Two-electron density-matrix bounds for H₃NPH₂⁺ with P–H at 1.7 Å, (6e, 6o)

The model geometry is Cs, with these bond lengths in Å: P–N 1.89; N–H1, N–H3 1.03; N–H2 1.02; P–H4, P–H5 1.42. Angles: H2–N–P 114°, H1–N–P 110°, H4–P–N 92°. Dihedrals: H2–N–P–H4 47°, H1–N–P–H4 168°, H3–N–P–H4 −74°. From there P–H4 and P–H5 are set to 1.7 Å, the pieces moving rigidly. H is the Coulomb Hamiltonian of 6 electrons in the 6 natural orbitals of a ¹A′ CASSCF/def2-SVP solution, with 10 inner orbitals (8 a′, 2 a″) kept full. This finite model is defined by its integrals in double precision, and its lower bounds say nothing about the continuum.

Orbitals (Cs labels; main atomic weights):
1 (a′): σ(P–N); N 2p 57%, P 3p 29%
2 (a′): σ(P–H); P 3p 50%, H4/H5 1s 43%
3 (a″): σ(P–H); H4/H5 1s 50%, P 3p 48%
4 (a′): σ*(P–H); H4/H5 1s 54%, P 3p 33%
5 (a″): σ*(P–H); H4/H5 1s 49%, P 3p 48%
6 (a′): σ*(P–N); P 3p 56%, N 2p 18%, non-valence 17%

The determinant Φ with occupations |222000⟩ lies at −397.6542 hartree. E is H's lowest singlet eigenvalue, in millihartree (mEh) from there, and −E will be called the correlation energy. How closely does each positivity condition bound E, and what does it forbid?

Energy bounds are rounded outwards (lower ones down, upper ones up). The gaps and percentages that follow come from the printed numbers, and are rounded down where marked ≥.

⟨H⟩ is linear in the one- and two-electron density matrices (the moments), so its minimum under conditions that every state obeys is a lower bound, here certified in interval arithmetic. The minimizing moments are called the optimum. With annihilators a, occupations n = a†a and their total N, ⟨B†B⟩ ≥ 0 for any linear combination B of monomials aa (D), a†a† (Q) or a†a (G). For aaa (T1) or a†aa (T2), the three-electron terms cancel in ⟨B†B + BB†⟩ ≥ 0. The moments are spin-invariant, and obey the sum rules ⟨X(N − 6)⟩ = ⟨XS_z⟩ = 0 for X = 1 or a†a. So the 6 electrons form 6 singlet and 9 triplet pairs, as do the 6 holes. The 204 distinct moments fill blocks of these sizes.
operators | A′ | A″
D, Q, spin 0 | 13 | 8
D, Q, spin 1 | 7 | 8
G, spin 0 | 20 | 16
G, spin 1 | 20 | 16
T1, spin 1/2 | 36 | 34
T1, spin 3/2 | 8 | 12
T2, spin 1/2 | 112 | 104
T2, spin 3/2 | 44 | 46

H couples Φ by V = 136 mEh to a function with occupations |211110⟩ that lies Δ = 1164 above it, so those two alone reach about Δ/2 − √(V² + Δ²/4) = −16. Full CI (95 ¹A′ functions) gives a state Ψ with the leading weights |222000⟩ 0.941, |211110⟩ 0.021, |220020⟩ 0.0098, |022002⟩ 0.0091, |202200⟩ 0.0077, |220200⟩ 0.0049 and occupations 1.978, 1.955, 1.947, 0.050, 0.048, 0.023. Ψ proves E ≤ −64.8375 and is numerically exact, so a lower bound's gap to that is its own slack. Among cheaper upper bounds, CISD (31 functions) gives −62.4, CISDT (64 functions) gives −62.4 and CISDTQ (89 functions) gives −64.812.

In the ladder, Pauli caps each spin orbital at one electron. An eigenvalue is the least value of a condition's mean square over B with coefficients of norm 1, and the last column has those below −10⁻⁵ of the next two conditions, at each optimum.
conditions | E ≥ | gap | gap over −E | seconds | eigenvalues
D | −1381 | 1316.1625 | 2030% | 0.03 | Q −2.0, G −6.0
D+Pauli | −959 | 894.1625 | 1379% | 0.02 | Q −1.0, G −1.6
DQ | −124.2 | 59.3625 | 92% | 0.04 | G −0.43, T1 −0.081
DG | −68.40 | 3.5625 | 5.5% | 0.06 | Q −0.028, T1 −0.021
DQG | −67.38 | 2.5425 | 3.9% | 0.07 | T1 −0.0043, T2 −0.0068
DQG+T1 | −65.107 | 0.2695 | 0.42% | 0.1 | T2 −0.00034
DQG+T2 | −64.8509 | 0.0134 | 0.021% | 0.5 | –
DQG+T1+T2 | −64.8507 | 0.0132 | 0.020% | 0.5 | –

D alone lets orbital 2 [σ(P–H)] hold 2.96 electrons, and Pauli closes 32% of the D gap.

The D+Pauli optimum violates Q, for example on orbital 1 [σ(P–N)]. For B = a†₁↑a†₁↓, B†B = (1−n₁↑)(1−n₁↓) = 1 − n₁↑ − n₁↓ + n₁↑n₁↓ has the mean 0.010 in Ψ, but −0.851 in that optimum. In all, Q closes 93% of the D+Pauli gap. Imposing this inequality alone gives E ≥ −796, or 20% of the gain from Q.

The DQ optimum violates G, for example on orbitals 2, 3 [σ(P–H)]. Take B₁ = a†₂↑a₃↓ and B₂ = a†₃↑a₂↓.
rounded mean of | Ψ | DQ
B₁†B₁ = (1−n₂↑)n₃↓ = n₃↓ − n₂↑n₃↓ | 0.011 | −0.006
B₂†B₂ = n₂↓(1−n₃↑) = n₂↓ − n₂↓n₃↑ | 0.015 | −0.006
B₁†B₂ = a†₃↓a₂↑a†₃↑a₂↓ = −a†₃↑a†₃↓a₂↓a₂↑ | −0.011 | −0.019
The last column's −0.006 for B₁ is already impossible, and the cross term makes it worse. For B = B₁ + B₂, ⟨B†B⟩ = −0.006 − 0.006 − 2×0.019 = −0.050, against 0.004 in Ψ. In all, G closes 96% of the DQ gap. Imposing this 2×2 block alone gives E ≥ −121.6, or 4.6% of the gain from G. All of G on these 2 orbitals gives E ≥ −119.3, or 8.6% of that gain.

The DG optimum violates Q, for example on orbitals 2 [σ(P–H)] and 4 [σ*(P–H)]. Take B₁ = a†₄↑a†₄↓ and B₂ = a†₂↑a†₂↓.
rounded mean of | Ψ | DG
B₁†B₁ = (1−n₄↑)(1−n₄↓) = 1 − n₄↑ − n₄↓ + n₄↑n₄↓ | 0.964 | 0.969
B₂†B₂ = (1−n₂↑)(1−n₂↓) = 1 − n₂↑ − n₂↓ + n₂↑n₂↓ | 0.011 | 0.007
B₁†B₂ = a₄↓a₄↑a†₂↑a†₂↓ = a†₂↑a†₂↓a₄↓a₄↑ | −0.088 | −0.112
In the last column the cross term's size exceeds the Cauchy–Schwarz limit √(0.969×0.007) = 0.082. For B = B₁ + 7B₂, ⟨B†B⟩ = 0.969 + 49×0.007 − 14×0.112 = −0.256, against 0.271 in Ψ. In all, Q closes 29% of the DG gap. Imposing this 2×2 block alone gives E ≥ −68.31, or 8.8% of the gain from Q. All of Q on these 2 orbitals gives E ≥ −68.29, or 11% of that gain.

The DQG optimum violates T1, for example on orbitals 3 [σ(P–H)] and 4, 5 [σ*(P–H)]. Take B₁ = a₄↓a₄↑a₃↑ and B₂ = a₅↓a₅↑a₃↑ (braces are anticommutators).
rounded mean of | Ψ | DQG
{B₁†, B₁} = n₃↑n₄↑n₄↓ + (1−n₃↑)(1−n₄↑)(1−n₄↓) = 1 − n₃↑ − n₄↑ − n₄↓ + n₃↑n₄↑ + n₃↑n₄↓ + n₄↑n₄↓ | 0.0181 | 0.0213
{B₂†, B₂} = n₃↑n₅↑n₅↓ + (1−n₃↑)(1−n₅↑)(1−n₅↓) | 0.0078 | 0.0059
{B₁†, B₂} = [n₃↑ + (1−n₃↑)]a†₄↑a†₄↓a₅↓a₅↑ = a†₄↑a†₄↓a₅↓a₅↑ | 0.0117 | 0.0142
In the last column the cross term's size exceeds the Cauchy–Schwarz limit √(0.0213×0.0059) = 0.0112. For B = B₁ − 2B₂, ⟨B†B + BB†⟩ = 0.0213 + 4×0.0059 − 4×0.0142 = −0.0119, against 0.0025 in Ψ. In all, T1 closes 89% of the DQG gap. Imposing this 2×2 block alone gives E ≥ −67.10, or 12% of the gain from T1. All of T1 on these 3 orbitals gives E ≥ −67.10, or 12% of that gain.

The DQG optimum violates T2, for example on orbitals 2, 3 [σ(P–H)] and 5 [σ*(P–H)]. Take B₁ = a†₃↓a₅↑a₂↑ and B₂ = a†₂↓a₅↑a₃↑.
rounded mean of | Ψ | DQG
{B₁†, B₁} = n₂↑(1−n₃↓)n₅↑ + (1−n₂↑)n₃↓(1−n₅↑) = n₃↓ − n₂↑n₃↓ + n₂↑n₅↑ − n₃↓n₅↑ | 0.0186 | 0.0233
{B₂†, B₂} = (1−n₂↓)n₃↑n₅↑ + n₂↓(1−n₃↑)(1−n₅↑) | 0.0078 | 0.0057
{B₁†, B₂} = −[n₅↑ + (1−n₅↑)]a†₂↑a†₂↓a₃↓a₃↑ = −a†₂↑a†₂↓a₃↓a₃↑ | −0.0115 | −0.0144
In the last column the cross term's size exceeds the Cauchy–Schwarz limit √(0.0233×0.0057) = 0.0115. For B = B₁ + 2B₂, ⟨B†B + BB†⟩ = 0.0233 + 4×0.0057 − 4×0.0144 = −0.0115, against 0.0038 in Ψ. In all, T2 closes 99.5% of the DQG gap. Imposing this 2×2 block alone gives E ≥ −66.97, or 16% of the gain from T2. All of T2 on these 3 orbitals gives E ≥ −66.748, or 25% of that gain.

The DQG+T1 optimum violates T2, for example on orbitals 3 [σ(P–H)], 4, 5 [σ*(P–H)] and 6 [σ*(P–N)]. Take B₁ = a†₃↓a₅↑a₃↑, B₂ = a†₆↓a₆↑a₅↑ and B₃ = a†₄↓a₅↑a₄↑.
rounded mean of | Ψ | DQG+T1
{B₁†, B₁} = n₃↑(1−n₃↓)n₅↑ + (1−n₃↑)n₃↓(1−n₅↑) = n₃↓ − n₃↑n₃↓ + n₃↑n₅↑ − n₃↓n₅↑ | 0.010481 | 0.010321
{B₂†, B₂} = n₅↑n₆↑(1−n₆↓) + (1−n₅↑)(1−n₆↑)n₆↓ | 0.000544 | 0.000458
{B₃†, B₃} = n₄↑(1−n₄↓)n₅↑ + (1−n₄↑)n₄↓(1−n₅↑) | 0.000559 | 0.000420
{B₁†, B₂} = −[n₅↑ + (1−n₅↑)]a†₃↑a†₆↓a₆↑a₃↓ = −a†₃↑a†₆↓a₆↑a₃↓ | −0.000036 | −0.000059
{B₁†, B₃} = [n₅↑ + (1−n₅↑)]a†₃↑a†₄↓a₄↑a₃↓ = a†₃↑a†₄↓a₄↑a₃↓ | 0.000459 | 0.000681
{B₂†, B₃} = −[n₅↑ + (1−n₅↑)]a†₄↓a†₆↑a₆↓a₄↑ = −a†₄↓a†₆↑a₆↓a₄↑ | 0.000510 | 0.000450
For B = B₁ + 8B₂ − 9B₃, the last column gives ⟨B†B + BB†⟩ = 0.010321 + 64×0.000458 + 81×0.000420 − 16×0.000059 − 18×0.000681 − 144×0.000450 = −0.004349, against 0.008298 in Ψ. In all, T2 closes 95% of the DQG+T1 gap. Imposing this 3×3 block alone gives E ≥ −65.101, or 2.3% of the gain from T2. All of T2 on these 4 orbitals gives E ≥ −65.094, or 5.1% of that gain.

The optima's moments, here and above, are uncertified. In this selection, n with no arrow counts both spins, and S is an orbital's spin.
rounded mean of | Ψ | DQG+T1+T2 | DQG+T1 | DQG | DQ
n₁ | 1.978 | 1.978 | 1.977 | 1.976 | 1.946
n₂ | 1.955 | 1.955 | 1.954 | 1.951 | 1.941
n₃ | 1.947 | 1.947 | 1.947 | 1.947 | 1.941
n₄ | 0.050 | 0.050 | 0.050 | 0.049 | 0.059
n₅ | 0.048 | 0.048 | 0.049 | 0.052 | 0.059
n₆ | 0.023 | 0.023 | 0.023 | 0.024 | 0.054
a†₅↑a†₅↓a₃↓a₃↑ | −0.099 | −0.099 | −0.100 | −0.116 | −0.168
a†₆↑a†₆↓a₁↓a₁↑ | −0.097 | −0.097 | −0.097 | −0.099 | −0.198
a†₄↑a†₄↓a₂↓a₂↑ | −0.088 | −0.089 | −0.089 | −0.104 | −0.154
S₄·S₅ | −0.016 | −0.016 | −0.016 | −0.012 | −0.010
S₂·S₃ | −0.016 | −0.016 | −0.016 | −0.012 | −0.010

So −64.8507 ≤ E ≤ −64.8375. CISD provably holds at least 62.4/67.38 ≥ 92.6% of the correlation energy by DQG, and 62.4/64.8507 ≥ 96.2% by DQG+T1+T2.